Delsarte–Yudin bounds for 18 axes on ℝP⁵ with the frame potential (1 − r²)^(3/2)

N = 18 undirected axes in ℝ⁶ act as classical particles. Two at an angle θ have the distance r = sin θ. The energy E sums (1 − r²)^(3/2) over all 153 pairs, and E₀ is its minimum. Particles may coincide.

Bounds are rounded outwards (lower ones down, upper ones up). Gaps and the slack on the trial come from the printed bounds.

With t = cos²θ, a pair has f(t) = t^(3/2). The zonal polynomials of ℝP⁵ are P₁ = (6t − 1)/5, P₂ = (80t² − 48t + 3)/35, P₃ = (112t³ − 120t² + 30t − 1)/21, P₄ = (2304t⁴ − 3584t³ + 1680t² − 240t + 5)/165, P₅ = (5632t⁵ − 11520t⁴ + 8064t³ − 2240t² + 210t − 3)/143, … By the addition theorem, each structure factor S_k = 1 + (1/9) Σ_pairs P_k(t) is a sum of squares. For h = Σ c_k P_k,
E = 162 c₀ − 9 h(1) + Σ_pairs (f − h) + 9 Σ_(k≥1) c_k S_k,
so E₀ ≥ 162 c₀ − 9 h(1) if h ≤ f and c₁, c₂, … ≥ 0. Numerically f = 0.0970 + 0.647 P₁ + 0.309 P₂ − 0.0760 P₃ + 0.0373 P₄ − 0.0228 P₅ + 0.0156 P₆ + … The negative P₃ term rules out h = f.

Linear programs find h, and interval arithmetic proves h ≤ f. The dual optimum (uncertified) gives a particle w partners at each contact point t, and its first negative S_k shows the least degree worth trying next.
degree | t (w) with w ≥ 0.01 | f(t) | lower bound | next S_k ≤ −0.002 (k ≤ 14) | seconds
1 | 0.118 (17) | 0.041 | 6.173 | – | 0.06

The best of 300 descents has, numerically, 2 kinds of site (16 + 2). Its pairs lie at t = 0 (×1), 0.082 (×48), 0.127 (×64), 0.143 (×32), 0.182 (×8), where f = 0, 0.02359, 0.04534, 0.05431, 0.07752 (at the unrounded t). Its S_k start 0.017, 0.27, 1.8, 0.50, 1.2, 1.0. Its verified energy gives 6.173 ≤ E₀ ≤ 6.393. Relative to the upper bound, the gap is 3.4% at degree 1.

A short certificate is exactly
h = 0.0655 + 0.429 P₁,
with h ≤ f proved on 10 subintervals. It has h(1) = 0.4945 against f(1) = 1, so E₀ ≥ 6.160. Its slack on the trial is 0.233. From unrounded values, S₁ supplies 28.9% of that. The table shares out the rest, assigning the trial's pairs to the nearest local minimum of f − h.
t | P₁ | f | h | pairs | share of slack
0.118 | −0.058 | 0.0405 | 0.0404 | 153 | 71.1%

The same h gives E₀ ≥ 0.03275N² − 0.24725N for every N.
N | lower | upper
16 | 4.4280 | 4.4445
17 | 5.261 | 5.394
18 | 6.160 | 6.393
19 | 7.125 | 7.445
20 | 8.155 | 8.515